Which solvable potential comes closest to a charge with two screening lengths?

In the continuum in three dimensions, H = −½∇² + V(r) in atomic units, with V(r) = −(4e^(−r) + 10e^(−4r))/r. With n radial nodes, bound the levels (n = 0, ℓ = 0), (n = 0, ℓ = 1) and (n = 1, ℓ = 0) by pointwise comparison with solvable potentials. Errors, in brackets, are relative to the binding energy.

Bounds are rounded outwards (lower ones down, upper ones up). Errors and the gap come from the printed numbers.

Let U be V plus the centrifugal term. If U − W ≥ c everywhere, min–max puts each level above c plus W's level, and U − W ≤ c puts it below. Each c is proved in interval arithmetic, for rounded parameters. Only some of the forms tried are listed. On each side the last is the best, leaving aside any that barely improves on a simpler one. Errors are measured from the middle of the node count's interval.

For n = 0, ℓ = 0, U = −(4e^(−r) + 10e^(−4r))/r, and a validated node count gives −61.524 < E < −61.523.
- The Kratzer form, W = ½[s(s − 1)/r² − b/r], has the level ½[−b²/(2n + 2s)²]. With s = 0.91 and b = 22.8: W = −0.04095/r² − 11.4/r and U − W ≥ 0, tightest at r ≈ 0.032 and ∞. Adding ½[−(22.8/1.82)²] ≈ −78.47 gives E ≥ −78.5 (28%).
- The Eckart form, W = ½[s(s − 1)α²/sinh²(αr) − bα coth(αr)], has the level ½[−b²/(2n + 2s)² − α²(n + s)²] if b > 2α(n + s)². With α = 3.6, s = 1 and b = 28: W = −50.4 coth(3.6r) and U − W ≥ 42.687, tightest at r ≈ 0.14. Adding ½[−(28/2)² − 3.6²] ≈ −104.480 gives E ≥ −61.80 (0.45%).
- Coulomb, with s = 1 and b = 27.3: W = −13.65/r and U − W ≤ 33.76, tightest at r ≈ 0.072. Adding ½[−(27.3/2)²] ≈ −93.16 gives E ≤ −59.4 (3.5%).
- Eckart, with α = 2.8, s = 1 and b = 27.7: W = −38.78 coth(2.8r) and U − W ≤ 39.138, tightest at r ≈ 0.068. Adding ½[−(27.7/2)² − 2.8²] ≈ −99.831 gives E ≤ −60.69 (1.4%).
- From above, the search found no gain from moving s away from 1 in the Coulomb form.
The gap is 1.8%. This is how far the two best curves lie from U:
r | 0.021 | 0.049 | 0.099 | 0.18 | 0.29
probability inside r | 2% | 15% | 50% | 86% | 98%
Eckart, below | 0.91 | 0.50 | 0.09 | 0.08 | 0.84
Eckart, above | 3.20 | 0.20 | 0.25 | 1.39 | 2.45

For n = 0, ℓ = 1, U = −(4e^(−r) + 10e^(−4r))/r + 1/r², and a validated node count gives −1.192 < E < −1.191.
- Eckart, with α = 2.5, s = 1.9 and b = 22.7: W = 5.34375/sinh²(2.5r) − 28.375 coth(2.5r) and U − W ≥ 27.776, tightest at r ≈ 0.62. Adding ½[−(22.7/3.8)² − 4.75²] ≈ −29.124 gives E ≥ −1.35 (13%).
- Eckart, with α = 2.3, s = 2 and b = 23.7: W = 5.29/sinh²(2.3r) − 27.255 coth(2.3r) and U − W ≤ 27.331, tightest at r ≈ 0.35 and 3.4. Adding ½[−(23.7/4)² − 4.6²] ≈ −28.133 gives E ≤ −0.80 (33%).

For n = 1, ℓ = 0, U = −(4e^(−r) + 10e^(−4r))/r, and a validated node count gives −2.850 < E < −2.849.
- Eckart, with α = 2.6, s = 0.98 and b = 26.8: W = −0.066248/sinh²(2.6r) − 34.84 coth(2.6r) and U − W ≥ 32.879, tightest at r ≈ 0.54. Adding ½[−(26.8/3.96)² − 5.148²] ≈ −36.152 gives E ≥ −3.28 (15%).
- Eckart, with α = 2.1, s = 1 and b = 24: W = −25.2 coth(2.1r) and U − W ≤ 25.243, tightest at r ≈ 0.29 and ∞. Adding ½[−(24/4)² − 4.2²] ≈ −26.820 gives E ≤ −1.57 (45%).

By these comparisons, the step from (n = 1, ℓ = 0) up to (n = 0, ℓ = 1) is between 0.2 and 2.5, which proves their order.